Classical Heisenberg spins on the fcc lattice of corners and face centres, with J₁, J₁′ and J₂

The infinite fcc lattice of corners and face centres consists of the integer points (x, y, z) with no odd coordinate (type A) or two (type B), with metric R² = x² + y² + z². Each site has a classical unit vector S in three dimensions, and H = Σ J Sᵢ·Sⱼ, counting each pair once, with couplings labelled by symmetry class.

class | R² | example | pairs per site
1 | 2 | (0,0,0) to (1,1,0), A–B | 3
1′ | 2 | (1,1,0) to (1,0,1), B–B | 3
2 | 4 | (−1,1,0) to (1,1,0), B–B, ends share 2 class-1 neighbours | 3/2

Bound the ground-state energy per site, E₀, for (J₁, J₁′, J₂) = (−6, 6, 1), (1, 1, 1), (−8, −1, 5) and (3, 3, 1).

Decimal bounds are rounded outwards (lower ones down, upper ones up). Gaps come from the printed bounds.

The Luttinger–Tisza method relaxes |S| = 1 on every site to ⟨|S|²⟩ = 1 on average. The energy is then a quadratic form in Fourier modes, so E₀ ≥ min λ(k), where λ is the lowest eigenvalue of Λ = ½ Σ J e^(ik·r), summed over the separations r from one sublattice to another. Here k·r = ux + vy + wz, and the sublattices are those of (0,0,0), (0,1,1), (1,0,1) and (1,1,0). The nonzero upper entries are
Λ₁₂ = 2J₁ cos v cos w
Λ₁₃ = 2J₁ cos u cos w
Λ₁₄ = 2J₁ cos u cos v
Λ₂₂ = J₂(cos 2v + cos 2w)
Λ₂₃ = 2J₁′ cos u cos v
Λ₂₄ = 2J₁′ cos u cos w
Λ₃₃ = J₂(cos 2u + cos 2w)
Λ₃₄ = 2J₁′ cos v cos w
Λ₄₄ = J₂(cos 2u + cos 2v)

Symmetric points of the zone, with some exact eigenvalues, are:
k₁ = (0°, 0°, 0°): 2J₂ − 2J₁′ (×2), and two more
k₂ = (90°, 0°, 0°): −2J₁′, 2J₁′, and two more
k₃ = (90°, 90°, 0°): −2J₂, 0 (×3)
k₄ = (90°, 90°, 90°): −2J₂ (×3), 0

For (−6, 6, 1), in terms of each class's mean C = ⟨Sᵢ·Sⱼ⟩, the energy per site is E = −18C₁ + 18C₁′ + (3/2)C₂ ≥ −75/2. A squared sum of the spins a, b, c, … of a cluster is never negative, and averaging it over the cluster's symmetry images constrains these means. Brackets give the classes of its pairs. Elaborate squares can do better than simple ones, but are listed only where they match the best bound from λ.
On the regular tetrahedron a (0,0,0), b (1,1,0), c (1,0,1), d (0,1,1) [ab, ac, ad in class 1; bc, bd, cd in 1′], ⟨|b + c + d − a|²⟩ = 4 − 6C₁ + 6C₁′, so L₁ = 2 − 3C₁ + 3C₁′ ≥ 0.
On the 5-site cluster a (1,0,−1), b (1,−1,0), c (0,0,0), d (1,1,0), e (1,0,1) [ac, bc, cd, ce in 1; ab, ad, be, de in 1′; ae, bd in 2], L₂ = ⟨|a + b − c + d + e|²⟩ = 5 − 8C₁ + 8C₁′ + 4C₂ ≥ 0. So E + 95/8 = 5L₁ + (3/8)L₂ ≥ 0.
In floating point, λ = −11.5153, −12, −2, −2 at the symmetric points. The least found is −12, at k₂. That is weaker than the bound so far. The eigenvector at (90°, 0°, 0°) would need |S|² = (0, 0, 2, 2) on the sublattices.
Lyons and Kaplan fix ⟨|S|²⟩ on each type of site, so a shift of Λ’s diagonal that sums to zero costs unit spins nothing. Adding −9/19 on A and 3/19 on B lifts the least λ to −11.8421, at k₁ and k₂. A grid of N steps along each reciprocal period misses at most B(2π/N)²/8, where B sums bounds on Λ's second derivatives in those phases. With B = 21, the grid N = 8192 (refined only where needed, in interval arithmetic) has the least λ = −11.8421, and so proves E₀ ≥ −11.8422, in 0.8 s. The eigenvector at (90°, 0°, 0°) would need |S|² = (0, 0, 2, 2) on the sublattices.
Coplanar spins at azimuth k·r + φ on the site at r (one φ for each sublattice), with k = (90°, 0°, 0°), φ = (0°, 0°, 180°, 0°), all at polar angle 90° (as whenever none is given), have C = (1/3, −1/3, 1/3) and E = −23/2. Noncoplanar spins, optimized in the 32-site cell with periods (4,0,0), (0,4,0), (0,0,4) (directions not listed), have C = (0.300423, −0.361070, 0.150100) and E ≤ −11.6817. So −11.8422 ≤ E₀ ≤ −11.6817. Relative to the size of the upper bound, the gaps were 221% (bonds), 1.7% (squares) and 1.4% (Lyons–Kaplan).

For (1, 1, 1), E = 3C₁ + 3C₁′ + (3/2)C₂ ≥ −15/2.
On the sites of L₂, L₃ = ⟨|a + b + c + d + e|²⟩ = 5 + 8C₁ + 8C₁′ + 4C₂ ≥ 0. So E + 15/8 = (3/8)L₃ ≥ 0.
Here λ = −1.5826, −2, −2, −2 at the symmetric points. The least found is −2, at k₂, k₃ and k₄. That is weaker than the bound so far. The eigenvector at (90°, 60°, 45°) would need |S|² = (0, 0, 4/3, 8/3) on the sublattices.
Adding −3/8 on A and 1/8 on B lifts the least λ to −15/8, at k₁, k₂, k₃ and k₄.
Coplanar spins with k = (0°, 180°, −90°), φ = (0°, 180°, 180°, 0°) have C = (−1/3, −1/3, 1/3) and E = −3/2. Coplanar spins with k = (90°, 90°, 90°), φ = (0°, 180°, 180°, 0°) and polar angles (0°, 104.5°, 104.5°, 104.5°) have C = (−0.2503800, 0.0626901, −0.8746197) and E ≤ −1.8749. So −15/8 ≤ E₀ ≤ −1.8749. The gaps were 300% (bonds) and 0.0053% (squares, at the level of rounding).

For (−8, −1, 5), E = −24C₁ − 3C₁′ + (15/2)C₂ ≥ −69/2.
On (0,0,0), (−1,1,0), (1,1,0) [ab, ac in 1; bc in 2], ⟨|2a − b − c|²⟩ = 6 − 8C₁ + 2C₂, so L₄ = 3 − 4C₁ + C₂ ≥ 0.
On the square a (1,0,−1), b (1,−1,0), c (1,1,0), d (1,0,1) [ab, ac, bd, cd in 1′; ad, bc in 2], ⟨|b + c − a − d|²⟩ = 4 − 8C₁′ + 4C₂, so L₅ = 1 − 2C₁′ + C₂ ≥ 0. So E + 39/2 = 6L₄ + (3/2)L₅ ≥ 0.
Here λ = −24.8747, −11.7631, −10, −10 at the symmetric points. The least found is −24.8747, at k₁. That is weaker than the bound so far. The eigenvector at (0°, 0°, 0°) would need |S|² = (2.215, 0.595, 0.595, 0.595) on the sublattices.
Adding 57/2 on A and −19/2 on B lifts the least λ to −39/2, at k₁, k₃ and k₄.
Collinear spins with k = (0°, 0°, 0°), φ = (0°, 0°, 0°, 0°) have C = (1, 1, 1) and E = −39/2. So E₀ = −39/2. The gaps were 77% (bonds) and 0 (squares).

For (3, 3, 1), E = 9C₁ + 9C₁′ + (3/2)C₂ ≥ −39/2.
On the sites of L₁, ⟨|a + b + c + d|²⟩ = 4 + 6C₁ + 6C₁′, so L₆ = 2 + 3C₁ + 3C₁′ ≥ 0. So E + 47/8 = (3/8)L₃ + 2L₆ ≥ 0.
Here λ = −5.5300, −6, −2, −2 at the symmetric points. The least found is −6, at k₂. That is weaker than the bound so far. The eigenvector at (90°, 0°, 0°) would need |S|² = (0, 0, 2, 2) on the sublattices.
Adding −9/20 on A and 3/20 on B lifts the least λ to −5.8500, at k₁ and k₂. With B = 12, the grid N = 8192 has the least λ = −5.8500, and so proves E₀ ≥ −5.8501, in 0.8 s. The eigenvector at (90°, 0°, 0°) would need |S|² = (0, 0, 2, 2) on the sublattices.
Coplanar spins with k = (90°, 0°, 0°), φ = (0°, 180°, 180°, 0°) have C = (−1/3, −1/3, 1/3) and E = −11/2. Noncoplanar spins, optimized in the 32-site cell with periods (4,0,0), (0,4,0), (0,0,4) (directions not listed), have C = (−0.279535, −0.374926, 0.091930) and E ≤ −5.7522. So −5.8501 ≤ E₀ ≤ −5.7522. The gaps were 239% (bonds), 2.1% (squares) and 1.7% (Lyons–Kaplan).